CN¹²⁺ at a bond length of 0.15: bounding the mean inverse distance from the nucleus of charge 6 from both sides by a moment bootstrap

An electron moves around two fixed nuclei on the z axis: A, of charge 7, at z = −0.075, and B, of charge 6, at z = 0.075. Its distances are a from A and b from B. E is the ground-state energy. In atomic units, without the constant Coulomb energy between A and B,
  H = −∇²/2 + V, with V = −7/a − 6/b.
Take it as known from a trial state that E ≤ −61.9901. The trial state's other means are not bounds, however. The task is to bound the mean inverse distance from the nucleus of charge 6 in the exact state, without a basis set.

Use the prolate spheroidal coordinates λ = 20(a + b)/3 and μ = 20(a − b)/3, and let p = λ² − μ², so that λ ≥ 1, −1 ≤ μ ≤ 1 and V = 40μ/(3p) − 520λ/(3p). The lowest state is unique and has no nodes, so it is a function of λ and μ. With Δ = ∇²,
  |∇λ|² = 1600(λ² − 1)/(9p), |∇μ|² = 1600(1 − μ²)/(9p), ∇λ·∇μ = 0, Δλ = 3200λ/(9p), Δμ = −3200μ/(9p).
The quantity to bound is the mean of O = 40λ/(3p) + 40μ/(3p). In the trial state, which comes from a large variational calculation, this mean is about 7.70 (computed).

Let ψ be the lowest state, ⟨X⟩ the mean of X with weight |ψ|², and g = ∇ ln ψ. For any function f, ⟨f(H − E)⟩ = 0, which after integrating by parts reads
  ⟨f|g|²/2 + f(V − E) − Δf/4⟩ = 0.
For any vector field Y, integrating by parts gives
  ⟨Y·g + div Y/2⟩ = 0,
where div(h∇v) = ∇h·∇v + hΔv. Here Y and ∇f must stay bounded near the charges, have no jumps, and grow at most like a power, so that no boundary term is left. The bootstrap keeps a few of these identities, forgets that they come from a wave function, and allows any probability distribution of the configuration and of g that satisfies them. The bound is the most extreme mean of any allowed distribution. An identity that this distribution already satisfies can't improve it alone. One that it violates may not either, if other distributions tie with it. To prove a bound, add the identities with multipliers, so that f and Y become sums. Completing the square in g gives
  ⟨f(V − E) − Δf/4 + div Y/2 − |Y|²/(2f)⟩ ≤ 0, provided that f ≥ 0.
As f ≥ 0, this stays true with E raised to −61.9901. Call the function in these brackets U. Then if O + U ≥ C everywhere, ⟨O⟩ ≥ C, and if O − U ≤ C everywhere, ⟨O⟩ ≤ C. “Proved” means that this was verified rigorously for all configurations by Bernstein subdivision. Proved bounds are rounded outwards. Limits are for ε → 0⁺, and a vanishing probability can still add to a mean that is large there. The distributions are rounded, so they meet even the kept identities only to within about 3% of their terms.

Each round scans a list of 27 simple identities (26 for the upper bound) for single additions, taking each f with its matching Y. It also looks for groups, by adding all the identities up to some degree and, if they gain, dropping the least useful in turn. It sets aside additions that gain too little, are numerically doubtful, or would bring more than 6 new identities or 14 in all. Of the rest it keeps the one with the largest estimate of ln(old gap/new gap)/(n + 1), even if another has a better bound. Here n is the number of identities added, and the gap is to the trial state's mean of O. Any other additions shown are picked afterwards, and only if their bounds are worse and don't nearly tie. The tests on the distributions also come afterwards, and play no part in the choice.

First the lower bound. Start with (1) and (2):
  (1) f = 1: ⟨|g|²⟩/2 + 40⟨μ/p⟩/3 − 520⟨λ/p⟩/3 − E = 0.
  (2) Y = ∇λ: ⟨∇λ·g⟩ + 1600⟨λ/p⟩/9 = 0.
These alone give nothing beyond the range of O itself (computed).

Round 1. Some of the candidate identities:
  (3) Y = ∇μ: ⟨∇μ·g⟩ − 1600⟨μ/p⟩/9 = 0.
  (4) Y = λ∇μ: ⟨λ∇μ·g⟩ − 1600⟨λμ/p⟩/9 = 0.
Adding identities to those kept so far would give (computed):
  (3): ⟨O⟩ ≥ 6.2
  (4): ⟨O⟩ ≥ 2.1
Keep (3). With f = 0.169 and Y = 0.09∇λ + 0.0875∇μ, ⟨O⟩ ≥ 6.21 is proved.
The allowed distribution with the smallest ⟨O⟩ is about this one (computed), which no wave function has:
  probability 0.939 at λ = 3, μ = −1 (on the axis, 0.15 from A), with g = −0.533∇λ − 0.518∇μ
  probability 0.053 at λ = 1, μ = 0 (between A and B, in the midplane), with g = −0.533∇λ − 0.518∇μ
  probability 0.008 at λ = 3, μ = 0 (in the midplane), with g = −0.533∇λ − 0.518∇μ
  probability 0.18ε at λ = 1 + ε, μ = 1 (at B), with g = −0.533∇λ − 0.518∇μ

Round 2. Some of the candidate identities, tested on this distribution with E = −61.9901:
  (5) f = μ: ⟨μ|g|²⟩/2 + 800⟨μ/p⟩/9 − 520⟨λμ/p⟩/3 + 40⟨μ²/p⟩/3 − E⟨μ⟩ = 0.
    Here the left side is −23.7 − 2.4 + 45.4 + 2.8 − 58.2 ≈ −36.1.
  (6) Y = μ∇λ: ⟨μ∇λ·g⟩ + 1600⟨λμ/p⟩/9 = 0.
    Here the left side is 89.0 − 46.6 ≈ 42.4.
  (7) Y = μ∇μ: ⟨μ∇μ·g⟩ + 800⟨1/p⟩/9 − 800⟨μ²/p⟩/3 = 0.
    Here the left side is 0 + 23.2 − 55.3 ≈ −32.1.
  (8) f = λ: ⟨λ|g|²⟩/2 − 800⟨λ/p⟩/9 − 520⟨λ²/p⟩/3 + 40⟨λμ/p⟩/3 − E⟨λ⟩ = 0.
    Here the left side is 73 − 44 − 209 − 3 + 179 ≈ −4.
  (9) Y = λ∇λ: ⟨λ∇λ·g⟩ + 800⟨λ²/p⟩/3 − 800⟨1/p⟩/9 = 0.
    Here the left side is −269 + 322 − 23 ≈ 30.
  (4) as above.
    Here the left side is −5.1 + 46.6 ≈ 41.5.
Adding identities to those kept so far would give (computed):
  (4), (5), (6), (7), (8) and (9): ⟨O⟩ ≥ 7.26
  (4): no gain (meaning under about 1% of what is left to gain)
  (6): no gain
Keep (4), (5), (6), (7), (8) and (9). Leaving one of them out would give, for example (computed):
  (5), (6), (7), (8) and (9) alone: ⟨O⟩ ≥ 7.10
  (4), (5), (6), (7) and (8) alone: ⟨O⟩ ≥ 6.74
With f = 0.295 + 0.066λ − 0.061μ and Y = (0.21 + 0.055λ − 0.06μ)∇λ + (0.0123 + 0.04λ − 0.07μ)∇μ, ⟨O⟩ ≥ 7.24 is proved.

Round 3. Some of the candidate identities:
  (10) Y = μ²∇μ: ⟨μ²∇μ·g⟩ + 1600⟨μ/p⟩/9 − 3200⟨μ³/p⟩/9 = 0.
  (11) f = λμ: ⟨λμ|g|²⟩/2 + 40⟨λμ²/p⟩/3 − 520⟨λ²μ/p⟩/3 − E⟨λμ⟩ = 0.
  (12) Y = λμ∇λ: ⟨λμ∇λ·g⟩ + 800⟨λ²μ/p⟩/3 − 800⟨μ/p⟩/9 = 0.
  (13) Y = λμ∇μ: ⟨λμ∇μ·g⟩ + 800⟨λ/p⟩/9 − 800⟨λμ²/p⟩/3 = 0.
Adding identities to those kept so far would give (computed):
  (10): ⟨O⟩ ≥ 7.32
  (11) and (12): ⟨O⟩ ≥ 7.30
  (13): ⟨O⟩ ≥ 7.46
Keep (13). With f = 0.2373 + 0.1126λ − 0.047μ and Y = (0.184 + 0.094λ − 0.04μ)∇λ + (0.0586 + 0.02λ − 0.03μ − 0.023λμ)∇μ, ⟨O⟩ ≥ 7.45 is proved.
The allowed distribution with the smallest ⟨O⟩ is about this one (computed), which no wave function has:
  probability 0.484 at λ = 2.18, μ = −0.68 (0.11 from A), with g = −0.808∇λ − 0.304∇μ
  probability 0.42 at λ = 1.5, μ = 0.31 (0.089 from B), with g = −0.798∇λ − 0.18∇μ
  probability 0.096 at λ = 3.7, μ = 1 (on the axis, 0.20 from B), with g = −0.81∇λ − 0.029∇μ
  probability 0.22ε at λ = 1/ε + 1, μ = 0 (far away, in the midplane), with g = −0.835∇λ − 0.18∇μ
  probability 0.087ε at λ = 1, μ = ε − 1 (at A), with g = −0.801∇λ − 0.332∇μ

Round 4. Some of the candidate identities, tested on this distribution with E = −61.9901:
  (10) as above.
    Here the left side is −2.1 − 9.3 + 23.3 ≈ 11.9.
  (14) f = λ²: ⟨λ²|g|²⟩/2 + 800⟨1/p⟩/9 − 800⟨λ²/p⟩/3 − 520⟨λ³/p⟩/3 + 40⟨λ²μ/p⟩/3 − E⟨λ²⟩ = 0.
    Here the left side tends to +∞.
  (15) Y = λ²∇λ: ⟨λ²∇λ·g⟩ + 3200⟨λ³/p⟩/9 − 1600⟨λ/p⟩/9 = 0.
    Here the left side tends to −∞.
Adding identities to those kept so far would give (computed):
  (10): ⟨O⟩ ≥ 7.624
  (14) and (15): ⟨O⟩ ≥ 7.503
Keep (10). With f = 0.1941 + 0.09101λ − 0.1523μ and Y = (0.14 + 0.076λ − 0.127μ)∇λ + (−0.0136 + 0.03λ − 0.026μ − 0.02λμ + 0.024μ²)∇μ, ⟨O⟩ ≥ 7.621 is proved.

Now the upper bound. Start with (1) and (2).
With f = 0.5 and Y = 0.6∇λ, ⟨O⟩ ≤ 34 is proved.
The allowed distribution with the largest ⟨O⟩ is about this one (computed), which no wave function has:
  probability 1 at λ = 1/ε + 1, μ = 0 (far away, in the midplane), with g = −1.2∇λ
  probability 2.5ε at λ = 1 + ε, μ = 1 (at B), with g = −1.2∇λ

Round 1. Some of the candidate identities, tested on this distribution with E = −61.9901:
  (7) as above.
    Here the left side is 0 + 111 − 333 ≈ −222.
  (6) as above.
    Here the left side is 0 + 222 ≈ 222.
  (8) as above.
    Here the left side tends to +∞.
  (9) as above.
    Here the left side tends to −∞.
  (5) as above.
    Here the left side is 0 + 111 − 217 + 17 + 0 ≈ −89.
  (3) as above.
    Here the left side is 0 − 222 ≈ −222.
Adding identities to those kept so far would give (computed):
  (7): ⟨O⟩ ≤ 9.9
  (6): no gain
  (8) and (9): ⟨O⟩ ≤ 30.3
  (5) and (6): ⟨O⟩ ≤ 20.0
  (3): ⟨O⟩ ≤ 19.7
Keep (7). With f = 1 and Y = 0.83∇λ − 0.28μ∇μ, ⟨O⟩ ≤ 10 is proved.
The allowed distribution with the largest ⟨O⟩ is about this one (computed), which no wave function has:
  probability 0.73 at λ = 1.77, μ = 0.61 (0.087 from B), with g = −0.83∇λ + 0.17∇μ
  probability 0.27 at λ = 1.78, μ = −0.61 (0.088 from A), with g = −0.83∇λ − 0.17∇μ

Round 2. Some of the candidate identities, tested on this distribution with E = −61.9901:
  (6) as above.
    Here the left side is −31.9 + 32.1 ≈ 0.2.
  (3) as above.
    Here the left side is 3.2 − 18.2 ≈ −15.0.
Adding identities to those kept so far would give (computed):
  (6): no gain
  (3): ⟨O⟩ ≤ 9.46
Keep (3). With f = 0.47 and Y = 0.41∇λ + (−0.05 − 0.15μ)∇μ, ⟨O⟩ ≤ 9.53 is proved.
The allowed distribution with the largest ⟨O⟩ is about this one (computed), which no wave function has:
  probability 0.73 at λ = 1.73, μ = 0.52 (0.091 from B), with g = −0.872∇λ + 0.272∇μ
  probability 0.27 at λ = 1.72, μ = −0.81 (0.068 from A), with g = −0.872∇λ − 0.15∇μ

Round 3. Some of the candidate identities, tested on this distribution with E = −61.9901:
  (8) as above.
    Here the left side is 92 − 59 − 199 + 1 + 107 ≈ −58.
  (9) as above.
    Here the left side is −205 + 307 − 34 ≈ 68.
  (14) as above.
    Here the left side is 158 + 34 − 307 − 344 + 2 + 185 ≈ −272.
  (5) as above.
    Here the left side is 6.8 + 4.0 − 13.5 + 2.0 + 10.0 ≈ 9.3.
  (6) as above.
    Here the left side is −14.2 + 13.8 ≈ −0.4.
Adding identities to those kept so far would give (computed):
  (8) and (9): no gain
  (8) and (14): ⟨O⟩ ≤ 8.42
  (5) and (6): ⟨O⟩ ≤ 9.17
Keep (8) and (14). Leaving one of them out would give, for example (computed):
  (14) alone: no gain
  (8) alone: no gain
With f = 0.9884 − 0.06λ + 0.007λ² and Y = 0.73∇λ + (−0.007 − 0.25μ)∇μ, ⟨O⟩ ≤ 8.45 is proved.

Round 4. Some of the candidate identities:
  (16) Y = μ²∇λ: ⟨μ²∇λ·g⟩ + 1600⟨λμ²/p⟩/9 = 0.
  (17) f = μ²: ⟨μ²|g|²⟩/2 − 800⟨1/p⟩/9 + 800⟨μ²/p⟩/3 − 520⟨λμ²/p⟩/3 + 40⟨μ³/p⟩/3 − E⟨μ²⟩ = 0.
Adding identities to those kept so far would give (computed):
  (4): ⟨O⟩ ≤ 8.41
  (6): ⟨O⟩ ≤ 8.41
  (5) and (6): ⟨O⟩ ≤ 8.36
  (9): no gain
  (16) and (17): ⟨O⟩ ≤ 8.22
Keep (16) and (17). Leaving one of them out would give, for example (computed):
  (16) alone: ⟨O⟩ ≤ 8.41
  (17) alone: no gain
With f = 1.38 − 0.085λ + 0.01λ² + 0.072μ² and Y = (0.995 + 0.06μ²)∇λ + (0.026 − 0.266μ)∇μ, ⟨O⟩ ≤ 8.24 is proved.

Together, 7.621 ≤ ⟨O⟩ ≤ 8.24.